Order of two Bloch levels at k = (1/2, 0, 1/2) in a rhombohedral lattice with space group R3̄m

A particle in the infinite continuum has H = −∇² + V, with

V = −0.2 C₁ − 0.05 C₂
C₁ = cos(x + z) + cos(y − z) + cos(x − y − z)
C₂ = cos(2x + 2z) + cos(2y − 2z) + cos(2x − 2y − 2z)

The coordinates are the phases bᵢ·r of the conventional cell's reciprocal basis, so ∇² = ∂x² + ∂x∂y + ∂y² + 0.25∂z², with energies in units of ħ²b₁²/2m. Reciprocal vectors G = (h, j, l) have integer entries with j + l − h divisible by 3, and |G|² = h² + hj + j² + 0.25l².

At Bloch vector k = (1/2, 0, 1/2), sector A is even under (x, y, z) → (−x, −x + y, −z) and (x, x − y, z). Sector B is even under (x, x − y, z), and odd under (−x, −x + y, −z). Bound their lowest levels, E_A and E_B, and Δ = E_B − E_A.

Bounds are rounded outwards (lower ones down, upper ones up). Percentages and bounds on Δ come from the printed numbers.

Term by term, V ≥ v = −(0.2×3 + 0.05×3) = −0.75.

Sector A has symmetrized waves of kinetic energy 0.3125, 1.3125, 1.8125, …, of which 15 are needed.

function | kinetic energy t | mean square
f₁ = cos(x/2 + z/2) | 0.3125 | 1/2
f₂ = cos(x/2 − y) cos(3z/2) | 1.3125 | 1/4
f₃ = cos(3x/2 − y − z/2) + cos(x/2 + y − z/2) | 1.8125 | 1
f₄ = cos(x/2 − 5z/2) | 1.8125 | 1/2
f₅ = cos(3x/2 + 3z/2) | 2.8125 | 1/2
f₆ = cos(3x/2 − y + 5z/2) + cos(x/2 + y + 5z/2) | 3.3125 | 1
f₇ = cos(3x/2 − 2y + z/2) + cos(x/2 − 2y − z/2) | 3.3125 | 1
f₈ = cos(5x/2 − y + z/2) + cos(3x/2 + y + z/2) | 4.8125 | 1
f₉ = cos(3x/2 − y − 7z/2) + cos(x/2 + y − 7z/2) | 4.8125 | 1
f₁₀ = cos(3x/2 − 2y − 5z/2) + cos(x/2 − 2y + 5z/2) | 4.8125 | 1
f₁₁ = cos(5x/2 − 2y − 3z/2) + cos(x/2 + 2y − 3z/2) | 5.8125 | 1
f₁₂ = cos(5x/2 + 5z/2) | 7.8125 | 1/2
f₁₃ = cos(5x/2 − y + 7z/2) + cos(3x/2 + y + 7z/2) | 7.8125 | 1
f₁₄ = cos(5x/2 − 3y − z/2) + cos(x/2 − 3y + z/2) | 7.8125 | 1
f₁₅ = cos(5x/2 − 3y − 7z/2) + cos(x/2 − 3y + 7z/2) | 10.8125 | 1

C₁f₁ = (1/2) f₁ + f₂ + (1/2) f₃ + (1/2) f₅
C₂f₁ = (1/2) f₅ + (1/2) f₁₀ + (1/2) f₁₁ + (1/2) f₁₂
Vf₁ = −0.1 f₁ − 0.2 f₂ − 0.1 f₃ − 0.125 f₅ − 0.025 f₁₀ − 0.025 f₁₁ − 0.025 f₁₂
C₁f₂ = (1/2) f₁ + (1/4) f₃ + (1/2) f₄ + (1/4) f₆ + (1/4) f₇ + (1/4) f₁₀
C₂f₂ = (1/4) f₃ + (1/4) f₈ + (1/4) f₉ + (1/4) f₁₃ + (1/4) f₁₄ + (1/4) f₁₅
Vf₂ = −0.1 f₁ − 0.0625 f₃ − 0.1 f₄ − 0.05 f₆ − 0.05 f₇ − 0.0125 f₈ − 0.0125 f₉ − 0.05 f₁₀ − 0.0125 f₁₃ − 0.0125 f₁₄ − 0.0125 f₁₅

So f₁ has energy θ = 0.3125 − 0.1 = 0.2125, and squared couplings (after normalization) w₂ = 0.2²/2 = 0.02, w₃ = 0.1²×2 = 0.02, w₅ = 0.125² = 0.015625, w₁₀ = 0.025²×2 = 0.00125, w₁₁ = 0.025²×2 = 0.00125 and w₁₂ = 0.025² = 0.000625. Orthogonal to f₁ and f₂, H ≥ t + v ≥ 1.8125 − 0.75 = 1.0625. So E = 0.1577 is a lower bound if the Schur complement of H − E on f₁ and f₂ is nonnegative. Each other function lowers that by at most the product of its couplings over t + v − E, which leaves 1/2 × [[a, b], [b, c]], with
a = 0.0548 − 0.02/0.9048 − 0.015625/1.9048 − 0.00125/3.9048 − 0.00125/4.9048 − 0.000625/6.9048 ≥ 0.02382
c = 0.5774 − 0.0178125/0.9048 − 0.01/2.4048 − 0.005625/3.9048 − 0.000625/6.9048 − 0.0003125/9.9048 ≥ 0.55199
|b| = |−0.1 − 0.0125/0.9048 − 0.0025/3.9048| ≤ 0.11446
As a > 0 and ac ≥ b², E_A ≥ 0.1577. From above, f₁ + u f₂ has energy (0.2125 − 0.2 u + 0.65625 u²)/(1 + 0.5 u²), and u = 0.18 gives E_A ≤ 0.1947.

Sector B starts at t = 0.3125, 1.3125, 1.8125, …, of which 15 are needed.

function | t | mean square
g₁ = sin(x/2 + z/2) | 0.3125 | 1/2
g₂ = cos(x/2 − y) sin(3z/2) | 1.3125 | 1/4
g₃ = sin(3x/2 − y − z/2) + sin(x/2 + y − z/2) | 1.8125 | 1
g₄ = sin(x/2 − 5z/2) | 1.8125 | 1/2
g₅ = sin(3x/2 + 3z/2) | 2.8125 | 1/2
g₆ = sin(3x/2 − y + 5z/2) + sin(x/2 + y + 5z/2) | 3.3125 | 1
g₇ = sin(3x/2 − 2y + z/2) − sin(x/2 − 2y − z/2) | 3.3125 | 1
g₈ = sin(5x/2 − y + z/2) + sin(3x/2 + y + z/2) | 4.8125 | 1
g₉ = sin(3x/2 − y − 7z/2) + sin(x/2 + y − 7z/2) | 4.8125 | 1
g₁₀ = sin(3x/2 − 2y − 5z/2) − sin(x/2 − 2y + 5z/2) | 4.8125 | 1
g₁₁ = sin(5x/2 − 2y − 3z/2) + sin(x/2 + 2y − 3z/2) | 5.8125 | 1
g₁₂ = sin(5x/2 + 5z/2) | 7.8125 | 1/2
g₁₃ = sin(5x/2 − y + 7z/2) + sin(3x/2 + y + 7z/2) | 7.8125 | 1
g₁₄ = sin(5x/2 − 3y − z/2) − sin(x/2 − 3y + z/2) | 7.8125 | 1
g₁₅ = sin(5x/2 − 3y − 7z/2) − sin(x/2 − 3y + 7z/2) | 10.8125 | 1

C₁g₁ = −(1/2) g₁ + g₂ + (1/2) g₃ + (1/2) g₅
C₂g₁ = −(1/2) g₅ − (1/2) g₁₀ + (1/2) g₁₁ + (1/2) g₁₂
Vg₁ = 0.1 g₁ − 0.2 g₂ − 0.1 g₃ − 0.075 g₅ + 0.025 g₁₀ − 0.025 g₁₁ − 0.025 g₁₂
C₁g₂ = (1/2) g₁ − (1/4) g₃ − (1/2) g₄ + (1/4) g₆ + (1/4) g₇ − (1/4) g₁₀
C₂g₂ = (1/4) g₃ − (1/4) g₈ − (1/4) g₉ + (1/4) g₁₃ + (1/4) g₁₄ − (1/4) g₁₅
Vg₂ = −0.1 g₁ + 0.0375 g₃ + 0.1 g₄ − 0.05 g₆ − 0.05 g₇ + 0.0125 g₈ + 0.0125 g₉ + 0.05 g₁₀ − 0.0125 g₁₃ − 0.0125 g₁₄ + 0.0125 g₁₅

Here θ = 0.3125 + 0.1 = 0.4125, and w₂ = 0.2²/2 = 0.02, w₃ = 0.1²×2 = 0.02, w₅ = 0.075² = 0.005625, w₁₀ = 0.025²×2 = 0.00125, w₁₁ = 0.025²×2 = 0.00125 and w₁₂ = 0.025² = 0.000625. Keeping g₁ and g₂, with E = 0.361 below 1.8125 − 0.75:
a = 0.0515 − 0.02/0.7015 − 0.005625/1.7015 − 0.00125/3.7015 − 0.00125/4.7015 − 0.000625/6.7015 ≥ 0.0189
c = 0.47575 − 0.0128125/0.7015 − 0.01/2.2015 − 0.005625/3.7015 − 0.000625/6.7015 − 0.0003125/9.7015 ≥ 0.4512
|b| = |−0.1 + 0.0075/0.7015 − 0.0025/3.7015| ≤ 0.09
As a > 0 and ac ≥ b², E_B ≥ 0.361. From above, g₁ + u g₂ has energy (0.4125 − 0.2 u + 0.65625 u²)/(1 + 0.5 u²), and u = 0.22 gives E_B ≤ 0.391.

So far 0.1663 ≤ Δ ≤ 0.2333, which already puts A lower. Now let P project on a sector's n functions of least kinetic energy, listed above or not. Ritz's upper bound ignores the rest. Schur's lower bound keeps the couplings to them, but lowers V to −0.75 among them. Aronszajn's lowers W = V + 0.75 ≥ 0 to WP(PWP)⁻¹PW, and also bounds the second level, which Temple's inequality needs.

sector | n | Ritz (upper) | Schur | Aronszajn | Temple | (upper − best lower)/splitting | time
A | 1 | 0.213 | 0.135 | 0.142 | 0.070 | 35% | 3 ms
A | 4 | 0.1794 | 0.1697 | 0.1699 | 0.1593 | 4.7% | 4 ms
A | 9 | 0.1733 | 0.1719 | 0.1719 | 0.1679 | 0.69% | 4 ms
A | 21 | 0.17224 | 0.17209 | 0.17209 | 0.17134 | 0.074% | 5 ms
A | 50 | 0.17210627 | 0.17210606 | 0.17210606 | 0.17210349 | 0.00010% | 9 ms
B | 1 | 0.413 | 0.304 | 0.314 | 0.204 | 49% | 5 ms
B | 4 | 0.3790 | 0.3741 | 0.3741 | 0.3660 | 2.4% | 5 ms
B | 9 | 0.3764 | 0.3751 | 0.3751 | 0.3703 | 0.64% | 6 ms
B | 21 | 0.37543 | 0.37530 | 0.37530 | 0.37446 | 0.064% | 7 ms
B | 50 | 0.37531382 | 0.37531369 | 0.37531369 | 0.37531181 | 6.4×10⁻⁵% | 12 ms

Hence 0.20320742 ≤ Δ ≤ 0.20320776, and A is lower. Among all the levels at this k (uncertified), E_A is band 1 and E_B is band 2.

First-order perturbation theory gives Δ = 0.2. Second order gives 0.2125 − 0.02/1 − 0.02/1.5 − 0.015625/2.5 − 0.00125/4.5 − 0.00125/5.5 − 0.000625/7.5 ≈ 0.17233 for A, which is provably too high, by about 0.11% of |Δ|. For B it gives 0.4125 − 0.02/1 − 0.02/1.5 − 0.005625/2.5 − 0.00125/4.5 − 0.00125/5.5 − 0.000625/7.5 ≈ 0.37633, which is provably too high, by about 0.50% of |Δ|.

Against E_B ≈ 0.375314, at n = 9 the Ritz value, 0.376353, is 0.001039 too high and the Schur bound, 0.375118, is 0.000196 too low. The omitted part of the state has mean kinetic energy 5.3 and mean potential 0.03 (uncertified), where the bound assumes −0.75. Giving every omitted function the least of their kinetic energies, 4.8125, makes the Schur bound 0.374902, which multiplies its error by 2.1.